Two-electron density-matrix bounds for fluoramine (H₂NF), (12e, 9o)

The model geometry is Cs, with these bond lengths in Å: N–F 1.40; each N–H 1.03. Angles: H1–N–H2 104°, H1–N–F 103°. H is the Coulomb Hamiltonian of 12 electrons in the 9 natural orbitals of a ¹A′ CASSCF/def2-SVP solution, with 3 inner orbitals (3 a′) kept full. This finite model is defined by its integrals in double precision, and its lower bounds say nothing about the continuum.

Orbitals (Cs labels; main atomic weights):
1 (a′): F 2s
2 (a″): F 2p
3 (a′): on N; N 2s 57%, N 2p 33%
4 (a′): σ(N–H); N 2p 56%, H 1s 32%
5 (a″): σ(N–H); N 2p 60%, H 1s 39%
6 (a′): σ(N–F); F 2p 63%, N 2p 33%
7 (a′): σ*(N–F); N 2p 51%, F 2p 32%
8 (a″): σ*(N–H); H 1s 59%, N 2p 36%
9 (a′): σ*(N–H); H 1s 52%, N 2p 20%, non-valence 12%

The determinant Φ with occupations |222222000⟩ lies at −154.8340 hartree. E is H's lowest singlet eigenvalue, in millihartree (mEh) from there, and −E will be called the correlation energy. How closely does each positivity condition bound E, and what does it forbid?

Energy bounds are rounded outwards (lower ones down, upper ones up). The gaps and percentages that follow come from the printed numbers, and are rounded down where marked ≥.

⟨H⟩ is linear in the one- and two-electron density matrices (the moments), so its minimum under conditions that every state obeys is a lower bound, here certified in interval arithmetic. The minimizing moments are called the optimum. With annihilators a, occupations n = a†a and their total N, ⟨B†B⟩ ≥ 0 for any linear combination B of monomials aa (D), a†a† (Q) or a†a (G). For aaa (T1) or a†aa (T2), the three-electron terms cancel in ⟨B†B + BB†⟩ ≥ 0. The moments are spin-invariant, and obey the sum rules ⟨X(N − 12)⟩ = ⟨XS_z⟩ = 0 for X = 1 or a†a. So the 12 electrons form 21 singlet and 45 triplet pairs, and the 6 holes 6 and 9. The 918 distinct moments fill blocks of these sizes.
operators | A′ | A″
D, Q, spin 0 | 27 | 18
D, Q, spin 1 | 18 | 18
G, spin 0 | 45 | 36
G, spin 1 | 45 | 36
T1, spin 1/2 | 124 | 116
T1, spin 3/2 | 38 | 46
T2, spin 1/2 | 378 | 351
T2, spin 3/2 | 162 | 162

H couples Φ by V = 236 mEh to a function with occupations |222220200⟩ that lies Δ = 1527 above it, so those two alone reach about Δ/2 − √(V² + Δ²/4) = −36. Full CI (1,292 ¹A′ functions) gives a state Ψ with the leading weights |222222000⟩ 0.953, |222220200⟩ 0.020, |222112011⟩ 0.0083, |222202020⟩ 0.0054, |222022002⟩ 0.0044, |222121101⟩ 0.0016 and occupations 2.000, 1.999, 1.997, 1.978, 1.975, 1.955, 0.048, 0.025, 0.023. Ψ proves E ≤ −94.6129 and is numerically exact, so a lower bound's gap to that is its own slack. Among cheaper upper bounds, CISD (102 functions) gives −91.1, CISDT (394 functions) gives −91.7 and CISDTQ (879 functions) gives −94.558.

In the ladder, Pauli caps each spin orbital at one electron. An eigenvalue is the least value of a condition's mean square over B with coefficients of norm 1, and the last column has those below −10⁻⁵ of the next two conditions, at each optimum.
conditions | E ≥ | gap | gap over −E | seconds | eigenvalues
D | −17885 | 17790.3871 | 18803% | 0.7 | Q −4.9, G −30
D+Pauli | −12850 | 12755.3871 | 13482% | 0.7 | Q −1.0, G −10
DQ | −354 | 259.3871 | 274% | 0.7 | G −0.74, T1 −0.15
DG | −123.1 | 28.4871 | 30% | 1 | Q −0.056, T1 −0.046
DQG | −102.55 | 7.9371 | 8.4% | 0.8 | T1 −0.0038, T2 −0.0054
DQG+T1 | −98.13 | 3.5171 | 3.7% | 1.8 | T2 −0.0025
DQG+T2 | −94.7927 | 0.1798 | 0.19% | 14 | T1 −0.00001
DQG+T1+T2 | −94.7918 | 0.1789 | 0.19% | 15 | –

D alone lets orbital 1 [F 2s] hold 5.84 electrons, and Pauli closes 28% of the D gap.

The D+Pauli optimum violates Q, for example on orbitals 1 [F 2s] and 2 [F 2p]. For B = a†₁↑a†₂↓, B†B = (1−n₁↑)(1−n₂↓) = 1 − n₁↑ − n₂↓ + n₁↑n₂↓ has the rounded mean 0.000 in Ψ, but −0.996 in that optimum. In all, Q closes 98% of the D+Pauli gap. Imposing this inequality alone gives E ≥ −11645, or 9.6% of the gain from Q. All of Q on these 2 orbitals gives E ≥ −10402, or 20% of that gain.

The DQ optimum violates G, for example on orbitals 4, 5 [σ(N–H)] and 8, 9 [σ*(N–H)]. Take B₁ = a†₉↑a₄↑, B₂ = a†₈↓a₅↓ and B₃ = a†₅↑a₈↑.
rounded mean of | Ψ | DQ
B₁†B₁ = n₄↑(1−n₉↑) = n₄↑ − n₄↑n₉↑ | 0.986 | 0.941
B₂†B₂ = n₅↓(1−n₈↓) = n₅↓ − n₅↓n₈↓ | 0.985 | 0.939
B₃†B₃ = (1−n₅↑)n₈↑ = n₈↑ − n₅↑n₈↑ | 0.010 | 0.058
B₁†B₂ = a†₄↑a₉↑a†₈↓a₅↓ = −a†₄↑a†₈↓a₉↑a₅↓ | −0.004 | 0.000
B₁†B₃ = a†₄↑a₉↑a†₅↑a₈↑ = −a†₄↑a†₅↑a₉↑a₈↑ | 0.020 | 0.234
B₂†B₃ = a†₅↓a₈↓a†₅↑a₈↑ = a†₅↑a†₅↓a₈↓a₈↑ | −0.075 | −0.249
For B = B₁ − B₂ − 3B₃, the last column gives ⟨B†B⟩ = 0.941 + 0.939 + 9×0.058 − 2×0.000 − 6×0.234 − 6×0.249 = −0.496, against 1.499 in Ψ. In all, G closes 97% of the DQ gap. Imposing this 3×3 block alone gives E ≥ −336, or 7.2% of the gain from G. All of G on these 4 orbitals gives E ≥ −268.0, or 34% of that gain.

The DG optimum violates Q, for example on orbital 2 [F 2p]. For B = a†₂↑a†₂↓, B†B = (1−n₂↑)(1−n₂↓) = 1 − n₂↑ − n₂↓ + n₂↑n₂↓ has the rounded mean 0.000 in Ψ, but −0.011 in that optimum. In all, Q closes 72% of the DG gap. Imposing this inequality alone gives E ≥ −121.3, or 8.8% of the gain from Q.

The DQG optimum violates T1, for example on orbitals 4, 5 [σ(N–H)] and 8 [σ*(N–H)]. Take B₁ = a₈↑a₄↓a₄↑ and B₂ = a₈↑a₅↓a₅↑ (braces are anticommutators).
rounded mean of | Ψ | DQG
{B₁†, B₁} = n₄↑n₄↓n₈↑ + (1−n₄↑)(1−n₄↓)(1−n₈↑) = 1 − n₄↑ − n₄↓ − n₈↑ + n₄↑n₄↓ + n₄↑n₈↑ + n₄↓n₈↑ | 0.0122 | 0.0141
{B₂†, B₂} = n₅↑n₅↓n₈↑ + (1−n₅↑)(1−n₅↓)(1−n₈↑) | 0.0022 | 0.0008
{B₁†, B₂} = [n₈↑ + (1−n₈↑)]a†₄↑a†₄↓a₅↓a₅↑ = a†₄↑a†₄↓a₅↓a₅↑ | 0.0040 | 0.0050
In the last column the cross term's size exceeds the Cauchy–Schwarz limit √(0.0141×0.0008) = 0.0034. For B = B₁ − 2B₂, ⟨B†B + BB†⟩ = 0.0141 + 4×0.0008 − 4×0.0050 = −0.0027, against 0.0050 in Ψ. In all, T1 closes 56% of the DQG gap. Imposing this 2×2 block alone gives E ≥ −102.52, or 0.7% of the gain from T1. All of T1 on these 3 orbitals gives E ≥ −102.52, or 0.7% of that gain.

The DQG optimum violates T2, for example on orbitals 4 [σ(N–H)] and 8, 9 [σ*(N–H)]. Take B₁ = a†₉↓a₈↑a₄↑ and B₂ = a†₈↓a₉↑a₄↑.
rounded mean of | Ψ | DQG
{B₁†, B₁} = n₄↑n₈↑(1−n₉↓) + (1−n₄↑)(1−n₈↑)n₉↓ = n₉↓ + n₄↑n₈↑ − n₄↑n₉↓ − n₈↑n₉↓ | 0.0120 | 0.0124
{B₂†, B₂} = n₄↑(1−n₈↓)n₉↑ + (1−n₄↑)n₈↓(1−n₉↑) | 0.0022 | 0.0003
{B₁†, B₂} = −[n₄↑ + (1−n₄↑)]a†₈↑a†₈↓a₉↓a₉↑ = −a†₈↑a†₈↓a₉↓a₉↑ | −0.0041 | −0.0044
In the last column the cross term's size exceeds the Cauchy–Schwarz limit √(0.0124×0.0003) = 0.0019. For B = B₁ + 2B₂, ⟨B†B + BB†⟩ = 0.0124 + 4×0.0003 − 4×0.0044 = −0.0040, against 0.0044 in Ψ. In all, T2 closes 98% of the DQG gap. Imposing this 2×2 block alone gives E ≥ −102.51, or 0.5% of the gain from T2. All of T2 on these 3 orbitals gives E ≥ −102.49, or 0.8% of that gain.

The DQG+T1 optimum violates T2, for example on orbitals 4 [σ(N–H)], 7 [σ*(N–F)] and 8, 9 [σ*(N–H)]. Take B₁ = a†₄↓a₉↑a₄↑, B₂ = a†₈↓a₉↑a₈↑ and B₃ = a†₇↓a₉↑a₇↑.
rounded mean of | Ψ | DQG+T1
{B₁†, B₁} = n₄↑(1−n₄↓)n₉↑ + (1−n₄↑)n₄↓(1−n₉↑) = n₄↓ − n₄↑n₄↓ + n₄↑n₉↑ − n₄↓n₉↑ | 0.00265 | 0.00282
{B₂†, B₂} = n₈↑(1−n₈↓)n₉↑ + (1−n₈↑)n₈↓(1−n₉↑) | 0.00207 | 0.00137
{B₃†, B₃} = n₇↑(1−n₇↓)n₉↑ + (1−n₇↑)n₇↓(1−n₉↑) | 0.00159 | 0.00099
{B₁†, B₂} = [n₉↑ + (1−n₉↑)]a†₄↑a†₈↓a₈↑a₄↓ = a†₄↑a†₈↓a₈↑a₄↓ | 0.00133 | 0.00168
{B₁†, B₃} = [n₉↑ + (1−n₉↑)]a†₄↑a†₇↓a₇↑a₄↓ = a†₄↑a†₇↓a₇↑a₄↓ | 0.00022 | 0.00061
{B₂†, B₃} = [n₉↑ + (1−n₉↑)]a†₇↓a†₈↑a₈↓a₇↑ = a†₇↓a†₈↑a₈↓a₇↑ | −0.00071 | −0.00112
For B = B₁ − B₂ − B₃, the last column gives ⟨B†B + BB†⟩ = 0.00282 + 0.00137 + 0.00099 − 2×0.00168 − 2×0.00061 − 2×0.00112 = −0.00164, against 0.00179 in Ψ. In all, T2 closes 95% of the DQG+T1 gap. Imposing this 3×3 block alone gives E ≥ −98.02, or 3.3% of the gain from T2. All of T2 on these 4 orbitals gives E ≥ −97.95, or 5.4% of that gain.

The optima's moments, here and above, are uncertified. In this selection, n with no arrow counts both spins, and S is an orbital's spin.
rounded mean of | Ψ | DQG+T1+T2 | DQG+T1 | DQG | DQ
n₁ | 2.000 | 2.000 | 1.999 | 1.999 | 1.998
n₂ | 1.999 | 1.999 | 1.998 | 1.999 | 1.989
n₃ | 1.997 | 1.997 | 1.995 | 1.993 | 1.992
n₄ | 1.978 | 1.978 | 1.976 | 1.975 | 1.882
n₅ | 1.975 | 1.975 | 1.974 | 1.972 | 1.882
n₆ | 1.955 | 1.955 | 1.954 | 1.952 | 1.883
n₇ | 0.048 | 0.048 | 0.051 | 0.053 | 0.137
n₈ | 0.025 | 0.025 | 0.027 | 0.028 | 0.119
n₉ | 0.023 | 0.024 | 0.025 | 0.026 | 0.119
a†₇↑a†₇↓a₆↓a₆↑ | −0.140 | −0.140 | −0.142 | −0.145 | −0.245
a†₈↑a†₈↓a₅↓a₅↑ | −0.075 | −0.075 | −0.079 | −0.078 | −0.249
a†₉↑a†₉↓a₄↓a₄↑ | −0.067 | −0.068 | −0.070 | −0.073 | −0.226
S₈·S₉ | −0.005 | −0.006 | −0.006 | −0.006 | 0.004
S₄·S₅ | −0.005 | −0.005 | −0.006 | −0.006 | 0.004

So −94.7918 ≤ E ≤ −94.6129. CISD provably holds at least 91.1/102.55 ≥ 88.8% of the correlation energy by DQG, and 91.1/94.7918 ≥ 96.1% by DQG+T1+T2.